Borromean windows of AABC and its parts, in exponential wells

Particles move in the three-dimensional continuum at zero total momentum, with H = Σkᵢpᵢ² + gΣxᵢⱼ v(rᵢⱼ), p = −i∇ and v(r) = −exp(−r). Here k = ħ²/2m is 1/4 for A, 1 for B and 1 for C, and x is 0 for AA, 1 for AB, 0.85 for AC and 1.3 for BC. Like particles are bosons. For AAB, AAC, ABC and AABC, numbered as written, bound the critical g above which H has negative spectrum. Which can be bound while none of their parts is?

Bounds are rounded outwards (lower ones down, upper ones up), which can only narrow a proved window. The table's ratios come from the printed bounds, and are also rounded outwards.

Counting nodes at zero energy shows that p² + gv first binds at g₀ ∈ [1.4457, 1.4458]. So a pair binds at g₀(kᵢ + kⱼ)/x, which is in [1.807, 1.808] for AB, [2.126, 2.127] for AC and [2.224, 2.225] for BC.
If the kinetic energy T is at least Σaᵢⱼpᵢⱼ², with each pᵢⱼ conjugate to rᵢⱼ, then H ≥ 0 for g ≤ g₀ min(a/x). The naive shares (kᵢ + kⱼ)/(number of bodies − 1) drop each pair's overall motion, and Hall and Post's (kᵢ + kⱼ)(mᵢ + mⱼ)/Σm do not. Better still, take a simplex with squared edges Dᵢⱼ, put (Dⱼₗ − Dᵢₗ)/2Dᵢⱼ of each spectator's pₗ into pᵢⱼ, match T whenever pᵢ = −pⱼ and the rest vanish, and tune D until a is nearly proportional to x. Shares and their equations are exact rationals, used unrounded, and decimals of a/x are rounded down. In the other direction, a trial state has negative energy above g = ⟨T⟩/⟨−Σxv⟩.

AAB. For AB, the naive a/x = 5/8 gives 0.903, and Hall and Post's 25/36 gives 1.003. Edges D₁₂ = 300 and D₁₃ = 301 give p₁₂ = (p₁ − p₂)/2 and p₁₃ = (p₁ − p₃)/2 + (1/602)p₂. Matching needs
a₁₂ + 0.4967 a₁₃ ≈ 0.5
(1/4) a₁₂ + 1.2517 a₁₃ ≈ 1.25
so T ≈ 0.004415 p₁₂² + 0.9978 (p₁₃² + p₂₃²). Now a/x ≥ 0.9977, and nothing binds up to 1.442. A Gaussian with ⟨r²⟩ ≈ (15.1, 15.1) has ⟨T⟩ ≤ 0.2987 and ⟨Σxv⟩ ≤ −0.1366, so its energy is negative from g = 2.187.

AAC. For AC, the naive a/x = 25/34 gives 1.063, and Hall and Post's 0.8169 gives 1.180. Edges D₁₂ = 300 and D₁₃ = 301 give p₁₂ = (p₁ − p₂)/2 and p₁₃ = (p₁ − p₃)/2 + (1/602)p₂. Matching needs
a₁₂ + 0.4967 a₁₃ ≈ 0.5
(1/4) a₁₂ + 1.2517 a₁₃ ≈ 1.25
so T ≈ 0.004415 p₁₂² + 0.9978 (p₁₃² + p₂₃²). Now a/x ≥ 1.173, and nothing binds up to 1.695. A Gaussian with ⟨r²⟩ ≈ (15.1, 15.1) has ⟨T⟩ ≤ 0.2987 and ⟨Σxv⟩ ≤ −0.1161, so its energy is negative from g = 2.573.

ABC. For AB, AC and BC, the naive a/x = (5/8, 25/34, 10/13) gives 0.903, and Hall and Post's (25/24, 1.225, 20/39) gives only 0.741. Edges D₁₂ = 40, D₁₃ = 45 and D₂₃ = 58 give p₁₂ = (p₁ − p₂)/2 + (13/80)p₃, p₁₃ = (p₁ − p₃)/2 + (1/5)p₂ and p₂₃ = (p₂ − p₃)/2 + (5/116)p₁. Matching needs
a₁₂ + 0.09 a₁₃ + 0.2088 a₂₃ ≈ 1.25
0.1139 a₁₂ + a₁₃ + 0.2950 a₂₃ ≈ 1.25
0.4389 a₁₂ + 0.49 a₁₃ + a₂₃ ≈ 2
so T ≈ 0.9271 p₁₂² + 0.7885 p₁₃² + 1.207 p₂₃². Now a/x ≥ (0.9271, 0.9275, 0.9282), and nothing binds up to 1.340. A Gaussian with ⟨r²⟩ ≈ (13.1, 14.4, 18.3) has ⟨T⟩ ≤ 0.4313 and ⟨Σxv⟩ ≤ −0.2121, so its energy is negative from g = 2.034.

AABC. For AB, AC and BC, the naive a/x = (5/12, 0.4901, 20/39) gives 0.602, and Hall and Post's (5/8, 25/34, 4/13) gives only 0.444. Edges D₁₂ = 58, D₁₃ = 65, D₁₄ = 72 and D₃₄ = 85 give p₁₂ = (p₁ − p₂)/2, p₁₃ = (p₁ − p₃)/2 + (7/130)p₂ + (1/10)p₄, p₁₄ = (p₁ − p₄)/2 + (7/72)p₂ + (5/36)p₃ and p₃₄ = (p₃ − p₄)/2 + (7/170)(p₁ + p₂). Matching needs
a₁₂ + 0.3981 a₁₃ + 0.3245 a₁₄ ≈ 0.5
(1/4) a₁₂ + 1.3067 a₁₃ + 0.1321 a₁₄ + 0.2105 a₃₄ ≈ 1.25
(1/4) a₁₂ + 0.1621 a₁₃ + 1.3567 a₁₄ + 0.2929 a₃₄ ≈ 1.25
(18/25) a₁₃ + 0.8164 a₁₄ + a₃₄ ≈ 2
so T ≈ 0.002911 p₁₂² + 0.7385 (p₁₃² + p₂₃²) + 0.6259 (p₁₄² + p₂₄²) + 0.9573 p₃₄². Now a/x ≥ (0.7385, 0.7363, 0.7363), and nothing binds up to 1.064. A Gaussian with ⟨r²⟩ ≈ (12.4, 13.9, 15.1, 17.7) has ⟨T⟩ ≤ 0.5484 and ⟨Σxv⟩ ≤ −0.3395, so its energy is negative from g = 1.616.

Sums of correlated Gaussians (their number and time in brackets) give upper bounds. The last column is the critical g relative to the g at which one of the cluster's pairs first binds, so it is at most 1.
cluster | critical g ≥ | ≤, small basis | ≤, large basis | ratio
AAB | 1.442 | 1.676 (8, 0.2 s) | 1.667 (32, 1.4 s) | [0.797, 0.923]
AAC | 1.695 | 1.971 (8, 0.2 s) | 1.961 (32, 1.4 s) | [0.796, 0.923]
ABC | 1.340 | 1.635 (8, 0.1 s) | 1.609 (32, 0.8 s) | [0.741, 0.891]
AABC | 1.064 | 1.364 (10, 0.4 s) | 1.354 (48, 5.7 s) | [0.588, 0.750]
AAB is bound with no bound part for 1.667 < g ≤ 1.807. AAC is bound with no bound part for 1.961 < g ≤ 2.126. ABC is bound with no bound part for 1.609 < g ≤ 1.807. AABC has negative spectrum before any pair does, but ABC is only excluded up to 1.340, so which of them binds first is undecided.